The equation of state of the extended Hubbard model on the diamond chain with flux π

Spin-½ electrons move on an infinite one-dimensional lattice with sites A, B and C in each cell. Each cell's bonds, with the far end's cell offset in brackets, are A–B, A–C, B–A(1), with t = 1; C–A(1), with t = −1. Coordination numbers are 4 for A, and 2 for B and C.

  H = Σ_bonds [−t T_ij + V n_i n_j] + Σ_sites U d_i,

with T_ij = Σ_σ (c†_iσ c_jσ + h.c.), n_i = n_i↑ + n_i↓ and d_i = n_i↑ n_i↓. Here V = 1 and U = 4. Let e(n) be the ground-state energy per site at n electrons per site. What do bounds on it prove about the chemical potential, the charge gap at n = 5/3 and phase separation?

Bounds are rounded outwards (lower ones down, upper ones up), the lines' intercepts down, trial values Φ up and the exact e(2) in the safe direction. Percentages come from the printed numbers.

Lower bounds come from Anderson's argument. In a symmetry-averaged state equivalent terms have equal means, so one cell of H − μ Σ n_i has the same mean as any cluster operator h with the same total coefficient for each type of term. That mean is at least the lowest level of h over all particle numbers. The equivalent sites are B ~ C. Symmetries may change signs of c, so within a type a hopping on a bond of opposite t counts with a minus sign. The coefficients are optimized on the sites A0 B0 C0 A1, and then on A0 B0 C0 A1 B1 C1 A2, there with T_ij and S_i·S_j allowed on further pairs (S_i the spin at i), in 4 s a point. Sites are named by position, so B1 is site B of cell 1. Upper bounds are from matrix-product states of bond dimension up to 56. The gap between the two is given relative to the energy that the upper bound gains over uncorrelated sites, filled at random so as to minimize just the on-site terms.

At n = 5/3, with sites numbered from 1 as listed, the coefficients on four sites, at μ = 12.586, round to
  h = −T_12 − T_13 − T_24 + T_34 + 2 d_1 + 2 d_4 + 4 d_2 + 4 d_3 + n_1 n_2 + n_1 n_3 + n_2 n_4 + n_3 n_4 − 6.293 n_1 − 6.293 n_4 − 12.586 n_2 − 12.586 n_3.
With 0, 1, 2, … electrons the lowest levels are about 0.00, −12.89, −25.70, −34.83, −43.77, −45.79, −47.647, −47.647, −47.52. The proved minimum gives e ≥ [−47.6470 + 12.586 × 5]/3 ≥ 5.0943.

The table's other lower bounds, including all those on 7 sites, come from separate certificates that are not shown. Unless stated otherwise, what follows uses the better lower bound in each row. Each certificate holds at every density, as a line of slope μ below e(n).
n | lower bound, 4 sites | lower bound, 7 sites | upper bound | uncorrelated sites | gap | the better bound's line
1/6 | −0.3334 | −0.3334 | −0.3333 | 0.0370 | 0.027% | −0.0001 − 2n
1/3 | −0.5996 | −0.5900 | −0.5894 | 0.1481 | 0.081% | −0.4254 − 0.494n
1/2 | −0.7908 | −0.6161 | −0.5992 | 0.3333 | 1.8% | −0.6746 + 0.117n
2/3 | −0.6180 | −0.5362 | −0.5161 | 0.5926 | 1.8% | −1.1716 + 0.953n
5/6 | −0.3576 | −0.1744 | −0.1106 | 0.9259 | 6.2% | −2.6069 + 2.919n
1 | 0.0139 | 0.4022 | 0.4139 | 1.3333 | 1.3% | −3.7728 + 4.175n
4/3 | 1.9658 | 1.9814 | 1.9837 | 3.7037 | 0.13% | −7.804 + 7.339n
5/3 | 5.0943 | 5.0946 | 5.0948 | 6.3704 | 0.016% | −13.3754 + 11.082n
11/6 | 7.1952 | 7.1952 | 7.1953 | 7.8148 | 0.016% | −16.3228 + 12.828n
Exactly, e(0) = 0 and e(2) = 28/3.

Since e is convex, its slopes on either side of n lie between those of any chords to a lower and a higher density. The best chords give:
  n = 1/6: μ ≥ (−0.3334 − 0)/(1/6) ≥ −2.01 and μ ≤ (−0.5894 + 0.3334)/(1/6) ≤ −1.53
  n = 1/3: μ ≥ (−0.5900 + 0.3333)/(1/6) ≥ −1.55 and μ ≤ (−0.5992 + 0.5900)/(1/6) ≤ −0.05
  n = 1/2: μ ≥ (−0.6161 + 0.5894)/(1/6) ≥ −0.17 and μ ≤ (−0.5161 + 0.6161)/(1/6) ≤ 0.60
  n = 2/3: μ ≥ (−0.5362 + 0.5992)/(1/6) ≥ 0.37 and μ ≤ (−0.1106 + 0.5362)/(1/6) ≤ 2.56
  n = 5/6: μ ≥ (−0.1744 + 0.5161)/(1/6) ≥ 2.05 and μ ≤ (0.4139 + 0.1744)/(1/6) ≤ 3.53
  n = 1: μ ≥ (0.4022 + 0.1106)/(1/6) ≥ 3.07 and μ ≤ (1.9837 − 0.4022)/(1/3) ≤ 4.75
  n = 4/3: μ ≥ (1.9814 − 0.4139)/(1/3) ≥ 4.70 and μ ≤ (5.0948 − 1.9814)/(1/3) ≤ 9.35
  n = 5/3: μ ≥ (5.0946 − 1.9837)/(1/3) ≥ 9.33 and μ ≤ (7.1953 − 5.0946)/(1/6) ≤ 12.61
  n = 11/6: μ ≥ (7.1952 − 5.0948)/(1/6) ≥ 12.60 and μ ≤ (9.3334 − 7.1952)/(1/6) ≤ 12.83
The charge gap at n = 5/3, the jump of the slope, is at most 12.61 − 9.33 = 3.28. Chords cannot show that it is positive.

If two densities coexist, e is linear between them. That rules out these pairs, and any that enclose them:
  0 and 1/3: mixed with weights 1/2 and 1/2, they have energy at least −0.2950, but e(1/6) ≤ −0.3333;
  1/6 and 1/2: mixed with weights 1/2 and 1/2, they have energy at least −0.4748, but e(1/3) ≤ −0.5894;
  1/3 and 2/3: mixed with weights 1/2 and 1/2, they have energy at least −0.5631, but e(1/2) ≤ −0.5992;
  1/2 and 5/6: mixed with weights 1/2 and 1/2, they have energy at least −0.3953, but e(2/3) ≤ −0.5161;
  2/3 and 1: mixed with weights 1/2 and 1/2, they have energy at least −0.0670, but e(5/6) ≤ −0.1106;
  5/6 and 4/3: mixed with weights 2/3 and 1/3, they have energy at least 0.5442, but e(1) ≤ 0.4139;
  1 and 5/3: mixed with weights 1/2 and 1/2, they have energy at least 2.7484, but e(4/3) ≤ 1.9837;
  4/3 and 11/6: mixed with weights 1/3 and 2/3, they have energy at least 5.4572, but e(5/3) ≤ 5.0948;
  5/3 and 2: mixed with weights 1/2 and 1/2, they have energy at least 7.2139, but e(11/6) ≤ 7.1953.

At a given μ the density minimizes e − μn. A line a + sn and a trial value Φ of e − μn then require a + (s − μ)n ≤ Φ.
  At μ = 1 the state with n = 2/3 reaches −1.1827, so n ≥ (−1.1827 + 0.6746)/(0.117 − 1) ≥ 0.57 and n ≤ (−1.1827 + 2.6069)/(2.919 − 1) ≤ 0.75.
  At μ = 4 the state with n = 1 reaches −3.5861, so n ≥ (−3.5861 + 2.6069)/(2.919 − 4) ≥ 0.90 and n ≤ (−3.5861 + 3.7728)/(4.175 − 4) ≤ 1.07.
  At μ = 7 the state with n = 4/3 reaches −7.3496, so n ≥ (−7.3496 + 3.7728)/(4.175 − 7) ≥ 1.26 and n ≤ (−7.3496 + 7.8040)/(7.339 − 7) ≤ 1.35.
  At μ = 10 the state with n = 5/3 reaches −11.5718, so n ≥ (−11.5718 + 7.8040)/(7.339 − 10) ≥ 1.41 and n ≤ (−11.5718 + 13.3754)/(11.082 − 10) ≤ 1.67.